H₄³⁺ as a T, lowest π state: a two-sided bound from Temple's inequality, with the next level bounded by Sturmians

An electron moves around these fixed nuclei, with positions (x, y, z) in bohr:
  1: charge 1 at (−0.8, 0, 0)
  2: charge 1 at (2.4, 0, 0)
  3: charge 1 at (−0.8, 3.2, 0)
  4: charge 1 at (−0.8, −3.2, 0)
E is the lowest level that is odd in z. In atomic units, without the constant repulsion between the nuclei, H = −∇²/2 + V, where V is the sum over the nuclei of −(charge)/(distance from the nucleus). The lowest such state is χ = z times a positive function, as it has no nodes beyond those that its symmetry forces. Since ∇²χ = 0, ∇²(χf) = χΔf, where Δf = ∇²f + 2∇χ·∇f/χ.
A variational calculation with many Gaussians gives E ≈ −0.8700 (computed). It guides the search, but the proof does not rely on it. The task is to bound E from both sides, without a basis set. Proved bounds are rounded outwards at each step, and the window comes from the printed bounds.

Let E₁ be the next level among states that are odd in z and even in y, as the lowest one is. On these states (H − E)(H − E₁) ≥ 0, as no level lies between. For a trial state with mean ⟨H⟩ < E₁ and variance σ² = ⟨H²⟩ − ⟨H⟩², that gives
  ⟨H⟩ − σ²/(E₁ − ⟨H⟩) ≤ E ≤ ⟨H⟩ (Temple's inequality).
E₁ may be replaced by a proved lower bound that is still above ⟨H⟩, but not by a variational estimate, which is too high. So first bound E₁ from below.

Let T = (k² − ∇²)/2. By the Birman–Schwinger principle, H has as many levels below −k²/2 as −kT⁻¹V has eigenvalues above k. For one nucleus of charge Z, that operator's eigenvalues are Z/n, and its eigenfunctions are the Sturmians of shell n, which are hydrogen-like orbitals that all have the exponent k. Keep the shells n ≤ N on each nucleus, and raise its other eigenvalues to Z/(N + 1). In the inner product ⟨f|T|g⟩, that gives
  −kT⁻¹V ≤ C + F,
where the number C is the sum of Z/(N + 1) over the nuclei, and F is the sum of Z(1/n − 1/(N + 1)) times the projection on each shell that is kept. F has finite rank, so its eigenvalues are those of a small matrix of the Sturmians' overlaps. These are polynomials times exponentials, such as (1 + kR) exp(−kR) for two 1s Sturmians a distance R apart. If C plus F's second largest eigenvalue on these states is at most k, then E₁ ≥ −k²/2. Each step tries one more shell on each group of nuclei, up to N = 3, and keeps the best if it gains enough. Here are the smallest such k, rounded up, as shells are added, where N is listed for the groups of nuclei {1}, {2} and {3, 4}:
  N | size of the matrix | C | k | F's two largest eigenvalues | −k²/2, rounded down
  2, 2, 2 | 3 | 1.333 | 1.5 | 0.202, 0.161 | −1.125
  3, 2, 2 | 5 | 1.250 | 1.43 | 0.274, 0.176 | −1.023
  2, 3, 2 | 5 | 1.250 | 1.45 | 0.262, 0.199 | −1.052
  2, 2, 3 | 6 | 1.167 | 1.37 | 0.280, 0.196 | −0.939 (kept)
  3, 2, 3 | 8 | 1.083 | 1.31 | 0.347, 0.218 | −0.859 (kept)
  2, 3, 3 | 8 | 1.083 | 1.33 | 0.316, 0.239 | −0.885
  3, 3, 3 | 10 | 1.000 | 1.25 | 0.401, 0.250 | −0.782 (kept)
At k = 1.25, the condition was verified in interval arithmetic, which proves E₁ ≥ −0.782.

Terms that are alike share a coefficient, and are written as sums:
  Σ is over all the nuclei
  Σ_A is over nucleus 1
  Σ_B is over nucleus 2
  Σ_C is over nuclei 3 and 4
  Σ_K is over the pair (1, 2), 3.2 apart
  Σ_L is over the pairs (1, 3) and (1, 4), 3.2 apart
  Σ_M is over the pairs (2, 3) and (2, 4), 4.5 apart
  Σ_T is over the triples (1, 2, 3) and (1, 2, 4)
Inside a sum, a, b and d are the electron's distances from the first, second and third nucleus. So |∇a| = 1 and Δa = 4/a, and c = ∇a·∇b is the cosine of the angle between the directions to the two nuclei. Also r² = x² + y² + z².

Now take ψ = χP, with P a combination of Slater-like functions, so that Hψ = χ(VP − ΔP/2). The variance is the mean square of Hψ/ψ − ⟨H⟩, the deviation of the local energy. The tables of regions show where that is large, but do not steer the search. Each round scans a fixed list of functions, with exponents and constants sized from the variational calculation, skipping any that are nearly combinations of those in use. Of the candidates that do not raise ⟨H⟩ too far, it keeps the one that gives the least σ². The others shown are sampled afterwards, favouring a low σ² or ⟨H⟩ but leaving out near-ties with the one kept. These rounds are only computed, and the last state is then treated rigorously.

Using the computed E, draw an exponent at random near 0.9√(−2E), and round it. Start with equal orbitals on all the nuclei, P = Σ(exp(−1.2a)).
Then ⟨H⟩ ≈ −0.7597 and σ² ≈ 0.15. As ⟨H⟩ is above −0.782, this gives no lower bound yet.

Round 1. The variance comes from these regions:
  region | probability | share of σ² | mean deviation there
  within 1 of nucleus 1 | 2% | 11% | 0.7
  within 1 of nucleus 2 | 2% | 17% | 1.0
  within 1 of nucleus 3 or 4 | 3% | 38% | 1.1
  in between | 92% | 34% | −0.07
  over 5 from every nucleus | 1% | under 0.5% | −0.15
Some of the candidates have these Laplacians:
  f = Σ_K((a + b) exp(−0.6a − 0.6b)), Δf = Σ_K((4/a − 2.4(a + b)/a + 4/b − 2.4(a + b)/b − 2.4(1 + c) + 0.72(1 + c)(a + b)) exp(−0.6a − 0.6b)).
  f = Σ_K(ab exp(−2a − 2b)), Δf = Σ_K((4a/b + 4b/a − 12a − 12b + 2c + 8ab − 4ac − 4bc + 8abc) exp(−2a − 2b)).
  f = exp(−1.2√(5 + r²)), Δf = (1.44r²/(5 + r²) + 1.2r²/((5 + r²)√(5 + r²)) − 6/√(5 + r²)) exp(−1.2√(5 + r²)).
With the coefficients that minimize σ² for each of the 90 candidates, the results include:
  function | its coefficient | ⟨H⟩ | σ²
  Σ_K((a + b) exp(−0.6a − 0.6b)) | 5.2 | −0.8505 | 0.00670
  Σ_T((a + b + d) exp(−0.4a − 0.4b − 0.4d)) | 2.4 | −0.8587 | 0.00488
  Σ_K(ab exp(−2a − 2b)) | 27 | −0.7616 | 0.149
  exp(−1.2√(5 + r²)) | 31 | −0.8648 | 0.00649
Keep Σ_T((a + b + d) exp(−0.4a − 0.4b − 0.4d)). Rounded, P = Σ(exp(−1.2a)) + 2 Σ_T((a + b + d) exp(−0.4a − 0.4b − 0.4d)).
Then ⟨H⟩ ≈ −0.859 and σ² ≈ 0.0050. Temple's correction is about 0.0050/0.077 ≈ 0.065.

Round 2. The variance comes from these regions:
  region | probability | share of σ² | mean deviation there
  within 1 of nucleus 1 | 1% | 7% | −0.19
  within 1 of nucleus 2 | under 0.5% | 1% | 0.05
  within 1 of nucleus 3 or 4 | under 0.5% | 8% | 0.20
  in between | 96% | 80% | within ±0.005
  over 5 from every nucleus | 3% | 4% | 0.08
Some of the candidates have these Laplacians:
  f = exp(−2√(5 + r²)), Δf = (4r²/(5 + r²) + 2r²/((5 + r²)√(5 + r²)) − 10/√(5 + r²)) exp(−2√(5 + r²)).
  f = r² exp(−1.2√(5 + r²)), Δf = (10 + 1.44r⁴/(5 + r²) + 1.2r⁴/((5 + r²)√(5 + r²)) − 10.8r²/√(5 + r²)) exp(−1.2√(5 + r²)).
  f = Σ_C(exp(−4a)), Δf = Σ_C((16 − 16/a) exp(−4a)).
  f = Σ_A(exp(−2a)), Δf = Σ_A((4 − 8/a) exp(−2a)).
  f = Σ_M(exp(−1.2a)/(10 + b)), Δf = Σ_M((−4.8/(a(10 + b)) + 1.44/(10 + b) − 4/(b(10 + b)²) + 2.4c/(10 + b)² + 2/(10 + b)³) exp(−1.2a)).
  f = Σ_M(exp(−1.2b)/(10 + a)), Δf = Σ_M((−4.8/(b(10 + a)) + 1.44/(10 + a) − 4/(a(10 + a)²) + 2.4c/(10 + a)² + 2/(10 + a)³) exp(−1.2b)).
With the coefficients that minimize σ² for each of the 89 candidates, the results include:
  function | its coefficient | ⟨H⟩ | σ²
  exp(−2√(5 + r²)) | 90 | −0.8646 | 0.00279
  r² exp(−1.2√(5 + r²)) | −2.5 | −0.8656 | 0.00199
  Σ_C(exp(−4a)) | −0.35 | −0.8588 | 0.00474
  Σ_A(exp(−2a)) | 0.72 | −0.8592 | 0.00464
  exp(−1.2√(5 + r²)) | 20 | −0.8667 | 0.00262
  Σ_M(exp(−1.2a)/(10 + b)) | no gain (meaning under about 1%)
  Σ_M(exp(−1.2b)/(10 + a)) | −8.2 | −0.8598 | 0.00437
Keep r² exp(−1.2√(5 + r²)). Rounded, P = Σ(exp(−1.2a)) + 4 Σ_T((a + b + d) exp(−0.4a − 0.4b − 0.4d)) − 2.5r² exp(−1.2√(5 + r²)).
Then ⟨H⟩ ≈ −0.866 and σ² ≈ 0.0020. Temple's correction is about 0.0020/0.084 ≈ 0.024.

Round 3. The variance comes from these regions:
  region | probability | share of σ² | mean deviation there
  within 1 of nucleus 1 | 1% | 17% | −0.16
  within 1 of nucleus 2 | 1% | 1% | −0.009
  within 1 of nucleus 3 or 4 | under 0.5% | 6% | 0.10
  in between | 97% | 72% | 0.002
  over 5 from every nucleus | 1% | 4% | −0.05
Some of the candidates have these Laplacians:
  f = Σ_M((a + b) exp(−0.6a − 0.6b)), Δf = Σ_M((4/a − 2.4(a + b)/a + 4/b − 2.4(a + b)/b − 2.4(1 + c) + 0.72(1 + c)(a + b)) exp(−0.6a − 0.6b)).
  f = Σ_L(exp(−0.96a − 0.24b)), Δf = Σ_L((−3.84/a − 0.96/b + 0.0576(17 + 8c)) exp(−0.96a − 0.24b)).
  f = Σ_L(exp(−2a − 2b)), Δf = Σ_L((−8/a − 8/b + 8 + 8c) exp(−2a − 2b)).
  f = Σ_L(exp(−1.2b)/(10 + a)), Δf = Σ_L((−4.8/(b(10 + a)) + 1.44/(10 + a) − 4/(a(10 + a)²) + 2.4c/(10 + a)² + 2/(10 + a)³) exp(−1.2b)).
  f = Σ_K(exp(−0.96a − 0.24b)), Δf = Σ_K((−3.84/a − 0.96/b + 0.0576(17 + 8c)) exp(−0.96a − 0.24b)).
  f = Σ_K(exp(−0.6a − 0.6b)/(a + b)), Δf = Σ_K((−2.4/(a(a + b)) − 2.4/(b(a + b)) + 0.72(1 + c)/(a + b) − 4/(a(a + b)²) − 4/(b(a + b)²) + 2.4(1 + c)/(a + b)² + 4(1 + c)/(a + b)³) exp(−0.6a − 0.6b)).
With the coefficients that minimize σ² for each of the 88 candidates, the results include:
  function | its coefficient | ⟨H⟩ | σ²
  Σ_M((a + b) exp(−0.6a − 0.6b)) | −2.0 | −0.8691 | 0.00106
  Σ_K((a + b) exp(−0.6a − 0.6b)) | no gain
  Σ_L(exp(−0.96a − 0.24b)) | 2.9 | −0.8683 | 9.60×10⁻⁴
  Σ_L(exp(−2a − 2b)) | 100 | −0.8658 | 0.00179
  Σ_L(exp(−1.2b)/(10 + a)) | −7.3 | −0.8658 | 0.00166
  Σ_K(exp(−0.96a − 0.24b)) | 4.5 | −0.8675 | 0.00121
  Σ_K(exp(−0.6a − 0.6b)/(a + b)) | 9.1 | −0.8657 | 0.00179
Keep Σ_L(exp(−0.96a − 0.24b)). Rounded, P = Σ(exp(−1.2a)) + 5 Σ_T((a + b + d) exp(−0.4a − 0.4b − 0.4d)) − 3r² exp(−1.2√(5 + r²)) + 3 Σ_L(exp(−0.96a − 0.24b)).
Then ⟨H⟩ ≈ −0.868 and σ² ≈ 9.7×10⁻⁴. Temple's correction is about 9.7×10⁻⁴/0.086 ≈ 0.011.

Round 4. The variance comes from these regions:
  region | probability | share of σ² | mean deviation there
  within 1 of nucleus 1 | 2% | 7% | 0.04
  within 1 of nucleus 2 | under 0.5% | 4% | −0.08
  within 1 of nucleus 3 or 4 | under 0.5% | 3% | −0.01
  in between | 97% | 80% | within ±0.0005
  over 5 from every nucleus | 1% | 6% | −0.04
Some of the candidates have these Laplacians:
  f = Σ_A(a² exp(−1.2a)), Δf = Σ_A((10 − 9.6a + 1.44a²) exp(−1.2a)).
  f = Σ_M((b² − a²) exp(−2b)), Δf = Σ_M((8a²/b − 16b − 4a² + 8ac + 4b²) exp(−2b)).
With the coefficients that minimize σ² for each of the 87 candidates, the results include:
  function | its coefficient | ⟨H⟩ | σ²
  Σ_A(a² exp(−1.2a)) | 0.87 | −0.86950 | 6.04×10⁻⁴
  exp(−1.2√(5 + r²)) | 9.5 | −0.86872 | 8.78×10⁻⁴
  Σ_M((b² − a²) exp(−2b)) | 0.012 | −0.86820 | 9.38×10⁻⁴
  Σ_M((a + b) exp(−0.6a − 0.6b)) | −1.7 | −0.86939 | 6.67×10⁻⁴
Keep Σ_A(a² exp(−1.2a)). Rounded, P = Σ(exp(−1.2a)) + 4 Σ_T((a + b + d) exp(−0.4a − 0.4b − 0.4d)) − 3.6r² exp(−1.2√(5 + r²)) + 3 Σ_L(exp(−0.96a − 0.24b)) + 0.87 Σ_A(a² exp(−1.2a)).
Then ⟨H⟩ ≈ −0.8695 and σ² ≈ 6.2×10⁻⁴. Temple's correction is about 6.2×10⁻⁴/0.088 ≈ 0.0070.

Round 5. The variance comes from these regions:
  region | probability | share of σ² | mean deviation there
  within 1 of nucleus 1 | 2% | 7% | −0.03
  within 1 of nucleus 2 | under 0.5% | 5% | −0.07
  within 1 of nucleus 3 or 4 | under 0.5% | 6% | within ±0.005
  in between | 97% | 76% | 0.001
  over 5 from every nucleus | 1% | 6% | −0.04
Some of the candidates have these Laplacians:
  f = Σ_B(a² exp(−1.2a)), Δf = Σ_B((10 − 9.6a + 1.44a²) exp(−1.2a)).
  f = x² exp(−2√(5 + r²)), Δf = (2 + 4r²x²/(5 + r²) + 2r²x²/((5 + r²)√(5 + r²)) − 18x²/√(5 + r²)) exp(−2√(5 + r²)).
  f = Σ_M(exp(−a − b)), Δf = Σ_M((−4/a − 4/b + 2 + 2c) exp(−a − b)).
  f = Σ_L(exp(−0.6a − 0.6b)/(a + b)), Δf = Σ_L((−2.4/(a(a + b)) − 2.4/(b(a + b)) + 0.72(1 + c)/(a + b) − 4/(a(a + b)²) − 4/(b(a + b)²) + 2.4(1 + c)/(a + b)² + 4(1 + c)/(a + b)³) exp(−0.6a − 0.6b)).
  f = Σ_L(a² exp(−1.2b)), Δf = Σ_L((10 − 4.8a²/b + 1.44a² − 4.8ac) exp(−1.2b)).
With the coefficients that minimize σ² for each of the 86 candidates, the results include:
  function | its coefficient | ⟨H⟩ | σ²
  Σ_B(a² exp(−1.2a)) | −0.081 | −0.86948 | 5.93×10⁻⁴
  x² exp(−2√(5 + r²)) | 6.9 | −0.86952 | 5.77×10⁻⁴
  Σ_M(exp(−a − b)) | 27 | −0.86964 | 4.10×10⁻⁴
  Σ_L(exp(−0.6a − 0.6b)/(a + b)) | 9.0 | −0.86960 | 4.23×10⁻⁴
  Σ_L(a² exp(−1.2b)) | −0.033 | −0.86967 | 4.40×10⁻⁴
  Σ_K(exp(−0.96a − 0.24b)) | −1.5 | −0.86949 | 5.91×10⁻⁴
Keep Σ_M(exp(−a − b)). Rounded, P = Σ(exp(−1.2a)) + 4.8 Σ_T((a + b + d) exp(−0.4a − 0.4b − 0.4d)) − 4r² exp(−1.2√(5 + r²)) + 5 Σ_L(exp(−0.96a − 0.24b)) + 1.1 Σ_A(a² exp(−1.2a)) + 30 Σ_M(exp(−a − b)).
Then ⟨H⟩ ≈ −0.8696 and σ² ≈ 4.2×10⁻⁴. Temple's correction is about 4.2×10⁻⁴/0.088 ≈ 0.0048.
One more round still finds a gain, but only five rounds were planned, so stop here.

For the last state kept, integration with interval arithmetic on boxes, with separate bounds at the nuclei and far away, gives −0.86989 ≤ ⟨H⟩ ≤ −0.86941 and σ² ≤ 4.24×10⁻⁴. Temple's correction is at most 4.24×10⁻⁴/0.0874 ≤ 0.00486, which proves −0.87475 ≤ E ≤ −0.86941, a window of 0.0053.